Bounds without integrals for a well between two plateaus

(a) A particle on the line has H = −d²/dx² + V with V = −(1/2) tanh⁴x + (1/4) tanh³x + 12 tanh²x (ħ²/2m = 1). E₀ is its lowest energy. Enclose E₀ between the extremes of local energies.
(b) As in (a), with V = −(1/2) tanh⁴x + 4 tanh³x + 12 tanh²x.

Bounds are rounded outwards (lower ones down, upper ones up). Gaps and percentages come from the rounded numbers as printed.

(a) Put t = tanh x ∈ (−1, 1), so that t′ = 1 − t² and V = −t⁴/2 + t³/4 + 12t², which tends to 45/4 on the left and 47/4 on the right.

The positive function φ = exp(−∫W dx) has the local energy U = Hφ/φ = V + W′ − W². Barta's inequality gives E₀ ≥ inf U. If φ has finite energy, its energy is an average of U, so E₀ ≤ sup U too.

With W = at, U = −t⁴/2 + t³/4 + (−a² − a + 12)t² + a, and inf U is largest near a = 2.89. For W = 23t/8,
  W′ = 23/8 − 23t²/8 and W² = 529t²/64
  U = −t⁴/2 + t³/4 + 55t²/64 + 23/8
  U − 23/8 = −t⁴/2 + t³/4 + 55t²/64 = t²(t + 1)(3/4 − t/2) + 7t²/64 ≥ 0
so E₀ ≥ 23/8 = 2.875.

The same form can make sup U small instead. For W = 3t,
  W′ = 3 − 3t² and W² = 9t²
  U = −t⁴/2 + t³/4 + 3
  1878/625 − U = t⁴/2 − t³/4 + 3/625 = (t − 2/5)²[(1/2)(t + 3/20)² + 3/160] + t²/100 ≥ 0
so E₀ ≤ 1878/625 < 3.005. Here W runs from −3 to 3, so φ decays at both ends.

So 2.875 ≤ E₀ ≤ 3.005, a gap of 4.4% of the zero-point energy. Numerically (uncertified) E₀ ≈ 2.9756. On the same scale the lower bound misses it by 3.4%, and the upper by 0.99%.

(b) Put t = tanh x ∈ (−1, 1), so that t′ = 1 − t² and V = −t⁴/2 + 4t³ + 12t², which tends to 15/2 on the left and 31/2 on the right.

With W = bt³ + at, U = −b²t⁶ − (2ab + 3b + 1/2)t⁴ + 4t³ + (−a² − a + 3b + 12)t² + a, and inf U is largest near a = 2.60 and b = −0.476. For W = 13t/5 − 3t³/5,
  W′ = 9t⁴/5 − 22t²/5 + 13/5 and W² = 9t⁶/25 − 78t⁴/25 + 169t²/25
  U = −9t⁶/25 + 221t⁴/50 + 4t³ + 21t²/25 + 13/5
  U − 51/20 = (t + 1/2)²[(9/25)(t − 1/3)² + t²(t + 1)(18/25 − 9t/25) + 307t²/100] + (1/400)(t + 4)² ≥ 0
so E₀ ≥ 51/20 = 2.55.

The same form can make sup U small instead. For W = t³/3 + 10t/3,
  W′ = −t⁴ − 7t²/3 + 10/3 and W² = t⁶/9 + 20t⁴/9 + 100t²/9
  U = −t⁶/9 − 67t⁴/18 + 4t³ − 13t²/9 + 10/3
  10/3 − U = t⁶/9 + 67t⁴/18 − 4t³ + 13t²/9 = (36/13)t²(t − 13/18)² + t⁶/9 + 223t⁴/234 ≥ 0
so E₀ ≤ 10/3 < 3.34. Here W runs from −11/3 to 11/3, so φ decays at both ends.

So 2.55 ≤ E₀ ≤ 3.34, a gap of 27% of the zero-point energy. Numerically (uncertified) E₀ ≈ 2.905. On the same scale the lower bound misses it by 12%, and the upper by 15%.